Bound states of a tree with nine attractive vertices and three leads

The wires are AB, BC, BE, CD, DF, EH, FG, FI, HK, IJ, IL, JM of length 1. Half-infinite leads start at C, H and L. A continuous ψ has the energy ∫ψ′² + Σαψ(vertex)², with α = −3/2 at E and K; α = −1 at B, D, H and L; α = −1/2 at I, J and M; α = 0 at A, C, F and G. Count the levels λ = −κ² below the continuum, and bound them.

Bounds on λ and κ are rounded outwards (lower ones down, upper ones up), and for the supersolution κ coth κℓ is rounded down and κ/sinh κℓ up. Percentages and factors come from the printed bounds, and are rounded up.

For given vertex values, named after the vertices, the least energy is approached with ψ linear on the wires and nearly constant on the leads:

A² + 2B² + 2C² + D² + E²/2 + 3F² + G² + H² + 5I²/2 + 3J²/2 − K²/2 + M²/2 − 2AB − 2BC − 2BE − 2CD − 2DF − 2EH − 2FG − 2FI − 2HK − 2IJ − 2IL − 2JM
= (A − B)² + (G − F)² − (1/2)(K + 2H)² + 3(H − E/3)² + (1/6)(E − 6B)² − 5(B + C/5)² + (11/5)(C − 5D/11)² + (6/11)(D − 11F/6)² + (1/6)(F − 6I)² + (1/2)(M − 2J)² − (1/2)(J + 2I)² − (3/2)(I + 2L/3)² + (2/3)L².

With four negative squares, there are exactly four negative levels.

Cutting every wire at its midpoint lowers all levels, and forcing ψ = 0 at a vertex's neighbours raises the lowest. Either way, each attractive vertex is left at the centre of a star, whose κ solves one equation.

vertex | cut star | pinned star
B | κ[3 tanh(κ/2)] = 1, κ ≤ 0.84 | unbound: Σ1/ℓ = 3 ≥ 1
D | κ[2 tanh(κ/2)] = 1, κ ≤ 1.044 | unbound: Σ1/ℓ = 2 ≥ 1
E | κ[2 tanh(κ/2)] = 3/2, κ ≤ 1.307 | unbound: Σ1/ℓ = 2 ≥ 3/2
H | κ[1 + 2 tanh(κ/2)] = 1, κ ≤ 0.624 | unbound: Σ1/ℓ = 2 ≥ 1
I | κ[3 tanh(κ/2)] = 1/2, κ ≤ 0.586 | unbound: Σ1/ℓ = 3 ≥ 1/2
J | κ[2 tanh(κ/2)] = 1/2, κ ≤ 0.723 | unbound: Σ1/ℓ = 2 ≥ 1/2
K | κ[tanh(κ/2)] = 3/2, κ ≤ 1.981 | κ[coth(κ)] = 3/2, κ ≥ 1.28
L | κ[1 + tanh(κ/2)] = 1, κ ≤ 0.739 | unbound: Σ1/ℓ = 1 ≥ 1
M | κ[tanh(κ/2)] = 1/2, κ ≤ 1.044 | unbound: Σ1/ℓ = 1 ≥ 1/2

So −3.93 ≤ λ₁ ≤ −1.63.

For given vertex values, the least energy plus κ²∫ψ² is a quadratic form. Its matrix Q has the diagonal α + κ×(leads) + Σκ coth κℓ and the off-diagonals −κ/sinh κℓ. At κ = 1.49, (κ coth κℓ, κ/sinh κℓ) is (1.649, 0.708) for ℓ = 1. Rounded down and applied to (1, 2, 1, 1, 6, 1, 1, 12, 1, 1, 58, 1, 1), Q gives

A: 1.649×1 − 0.708×2 = 0.233
B: 3.947×2 − 0.708×(1 + 1 + 6) = 2.23
C: 4.788×1 − 0.708×(2 + 1) = 2.664
D: 2.298×1 − 0.708×(1 + 1) = 0.882
E: 1.798×6 − 0.708×(2 + 12) = 0.876
F: 4.947×1 − 0.708×(1 + 1 + 1) = 2.823
G: 1.649×1 − 0.708×1 = 0.941
H: 3.788×12 − 0.708×(6 + 58) = 0.144
I: 4.447×1 − 0.708×(1 + 1 + 1) = 2.323
J: 2.798×1 − 0.708×(1 + 1) = 1.382
K: 0.149×58 − 0.708×12 = 0.146
L: 2.139×1 − 0.708×1 = 1.431
M: 1.149×1 − 0.708×1 = 0.441

Such a positive vector with no negative row (a supersolution) makes Q positive semidefinite, so λ₁ ≥ −2.2201. In general Q has one negative pivot for each level below −κ². Take the pivots from A to M.

At κ = 1.485 they are 1.65, 3.63, 4.64, 2.18, 1.65, 4.71, 1.54, 3.47, 4.32, 2.67, 0.00076, 2.01, 0.957, and at 1.484 the negative one is K's −0.00027, so −2.2053 ≤ λ₁ ≤ −2.2022.
At κ = 0.719 they are 1.17, 1.78, 2.58, 1.01, 0.242, 2.56, 0.837, −1.62, 2.59, 1.51, 0.174, 0.460, 0.00084, and at 0.718 the negative ones are H's −1.7 and M's −0.0032, so −0.5170 ≤ λ₂ ≤ −0.5155.
At κ = 0.69 they are 1.15, 1.72, 2.50, 0.966, 0.177, 2.40, 0.798, −3.35, 2.52, 1.47, −0.101, 0.467, 0.0028, and at 0.689 the negative ones are H's −3.4, K's −0.11 and M's −0.0015, so −0.4761 ≤ λ₃ ≤ −0.4747.
At κ = 0.242 they are 1.02, 1.10, 1.39, 0.331, −2.16, 1.78, 0.470, 0.805, −0.012, 80.3, 0.882, −2.64, 0.0011, and at 0.241 the negative ones are E's −2.2, I's −0.038, L's −2.7 and M's −3.6×10⁻⁵, so −0.05857 ≤ λ₄ ≤ −0.05808.

Against those upper bounds, κ² of the deepest cut stars overstates the binding energies by at most 79%, a factor of 3.4, a factor of 2.3 and a factor of 19, and the supersolution, with κ set just above the numerical ground state's, overstates the first by at most 0.82%.

With R the inverse of the zero-energy form's matrix, changing one α by −1/Rᵥᵥ makes that form singular, and a level passes through zero.

vertex | α | Rᵥᵥ | the count becomes
A | 0 | 1 | 5 for α < −1
B | −1 | 0 | 4 for every α
C | 0 | 5 | 5 for α < −1/5
D | −1 | 22 | 5 for α < −23/22 ≈ −1.05
E | −3/2 | 6 | 5 for α < −5/3
F | 0 | 6 | 5 for α < −1/6 ≈ −0.167
G | 0 | 7 | 5 for α < −1/7 ≈ −0.143
H | −1 | 1 | 5 for α < −2
I | −1/2 | 0 | 4 for every α
J | −1/2 | −2 | 3 for α ≥ 0
K | −3/2 | 2 | 5 for α < −2
L | −1 | 3/2 | 5 for α < −5/3
M | −1/2 | −6 | 3 for α ≥ −1/3